Ground state of a quantum graph with two independent loops and eight Dirichlet ends

The wires are AB, AM, BC, BD, DE, EF, EH, FG, FI, HJ, IK, IN, JL, KN, LM, AO, DO, HO, JO, KO, LO, MO, NO of length 1. On each, the Hamiltonian is −d²/dx². At an end marked O, ψ = 0. At the vertices A to N, ψ is continuous and its outgoing slopes add up to zero. Bound the lowest level λ₁.

Bounds are rounded outwards (lower ones down, upper ones up), and the tabulated energies are rounded up. Gaps come from the printed bounds.

The total length is 23, and cutting BC or FG would isolate a part from O, so rearrangement onto an interval with one free end gives λ₁ ≥ π²/2116 ≥ 0.00466.

The torsion function w solves −w″ = 1. Its vertex values, named after the vertices, obey Σ(own − neighbour's)/ℓ = Σℓ/2, summed over a vertex's wires, of lengths ℓ:

6A − 2B − 2M = 3
−2A + 6B − 2C − 2D = 3
−2B + 2C = 1
−2B + 6D − 2E = 3
−2D + 6E − 2F − 2H = 3
−2E + 6F − 2G − 2I = 3
−2F + 2G = 1
−2E + 6H − 2J = 3
−2F + 6I − 2K − 2N = 3
−2H + 6J − 2L = 3
−2I + 6K − 2N = 3
−2J + 6L − 2M = 3
−2A − 2L + 6M = 3
−2I − 2K + 6N = 3

So (A, B, C, D, E, F, G, H, I, J, K, L, M, N) = (251, 395, 448, 327, 427, 532, 585, 263, 425, 203, 292, 187, 199, 292)/106.

wire | ℓ | w, with x from the first end | maximum | ∫w | ∫w²
AB | 1 | 251/106 + 197x/106 − x²/2 | 3.726 at B | 3.131 | 9.96
AM | 1 | 251/106 + x/106 − x²/2 | 2.368 at x = 1/106 | 2.206 | 4.89
BC | 1 | 395/106 + x − x²/2 | 4.226 at C | 4.060 | 16.50
BD | 1 | 395/106 − 15x/106 − x²/2 | 3.726 at B | 3.489 | 12.21
DE | 1 | 327/106 + 153x/106 − x²/2 | 4.028 at E | 3.640 | 13.32
EF | 1 | 427/106 + 79x/53 − x²/2 | 5.019 at F | 4.607 | 21.31
EH | 1 | 427/106 − 111x/106 − x²/2 | 4.028 at E | 3.338 | 11.34
FG | 1 | 266/53 + x − x²/2 | 5.519 at G | 5.352 | 28.67
FI | 1 | 266/53 − 27x/53 − x²/2 | 5.019 at F | 4.597 | 21.22
HJ | 1 | 263/106 − 7x/106 − x²/2 | 2.481 at H | 2.281 | 5.23
IK | 1 | 425/106 − 40x/53 − x²/2 | 4.009 at I | 3.465 | 12.14
IN | 1 | 425/106 − 40x/53 − x²/2 | 4.009 at I | 3.465 | 12.14
JL | 1 | 203/106 + 37x/106 − x²/2 | 1.976 at x = 37/106 | 1.923 | 3.70
KN | 1 | 146/53 + x/2 − x²/2 | 2.880 at x = 1/2 | 2.838 | 8.06
LM | 1 | 187/106 + 65x/106 − x²/2 | 1.952 at x = 65/106 | 1.904 | 3.63
AO | 1 | 251/106 − 99x/53 − x²/2 | 2.368 at A | 1.267 | 2.07
DO | 1 | 327/106 − 137x/53 − x²/2 | 3.085 at D | 1.626 | 3.44
HO | 1 | 263/106 − 105x/53 − x²/2 | 2.481 at H | 1.324 | 2.27
JO | 1 | 203/106 − 75x/53 − x²/2 | 1.915 at J | 1.041 | 1.39
KO | 1 | 146/53 − 239x/106 − x²/2 | 2.755 at K | 1.461 | 2.77
LO | 1 | 187/106 − 67x/53 − x²/2 | 1.764 at L | 0.965 | 1.19
MO | 1 | 199/106 − 73x/53 − x²/2 | 1.877 at M | 1.022 | 1.34
NO | 1 | 146/53 − 239x/106 − x²/2 | 2.755 at N | 1.461 | 2.77

For a positive function, the least value of −w″/w is a lower bound (Barta), so λ₁ ≥ 1/max w ≥ 0.1811. As a trial state, w gives λ₁ ≤ ∫w/∫w² ≈ 60.46/201.6, at most 0.3000.

Grounding one more vertex (ψ = 0 there) gives a lowest level of at most λ₂. The new torsion function peaks at 5.297 for A, 4.996 for B, 5.251 for C, 4.460 for D, 3.159 for E, 105/29 for F, 3.901 for G, 4.650 for H, 3.913 for I, 5.240 for J, 4.341 for K, 5.399 for L, 5.412 for M and 4.341 for N. With E grounded it has A = 143/74, B = 492/185, C = 1169/370, D = 513/370, F = 7/3, G = 17/6, H = 173/185, I = 8/3, J = 483/370, K = 25/12, L = 274/185, M = 303/185, N = 25/12 and peaks at C, so Barta gives λ₂ ≥ 0.316.

With more digits, the energy of w is 60.464/201.56 ≈ 0.29998, and its variance is 23/201.56 − 0.29998² ≈ 0.02412. Temple's bound is 0.29998 − 0.02412/(0.316 − 0.29998), which leaves nothing. Each further step solves −v″ = w and replaces w by v. The table gives its energy and variance, and Temple's bound both with λ₂ ≥ 0.316 and with λ₂ ≥ 0.468, which an exact count of levels proves.

step | upper | variance | lower, with 0.316 | with 0.468 | smaller gap/upper | time so far
1 | 0.3000 | 0.02412 | no bound | 0.1564 | 48% | <1 ms
2 | 0.2813 | 0.001296 | 0.2439 | 0.2743 | 2.5% | 4 ms
3 | 0.2788 | 0.000216 | 0.2729 | 0.2776 | 0.43% | 8 ms
4 | 0.27817 | 5.7×10⁻⁵ | 0.27666 | 0.27786 | 0.11% | 10 ms

With the bound on λ₂ at 1.68 times the last energy, this converges slowly. On a wire of length ℓ, a solution of energy k² is fixed by its end values, which allows an exact count. The number of levels below k² is Σ⌊kℓ/π⌋ plus the number of negative Gaussian pivots of the vertex matrix with diagonal Σ cot kℓ and off-diagonals −1/sin kℓ.

Here every kℓ is below π, so only the pivots count.

k | pivots, A to N | count
0.5271 | 5.15, 4.39, 0.817, 3.26, 3.94, 4.15, 0.766, 3.61, 2.70, 3.93, 3.64, 4.14, 2.64, 0.0027 | 0
0.5272 | 5.15, 4.39, 0.817, 3.26, 3.94, 4.15, 0.766, 3.61, 2.70, 3.93, 3.64, 4.13, 2.64, −0.0024 | 1

The count alone gives 0.27783 ≤ λ₁ ≤ 0.27794. The iteration's best lower bound is sharper, so in all 0.27786 ≤ λ₁ ≤ 0.27794.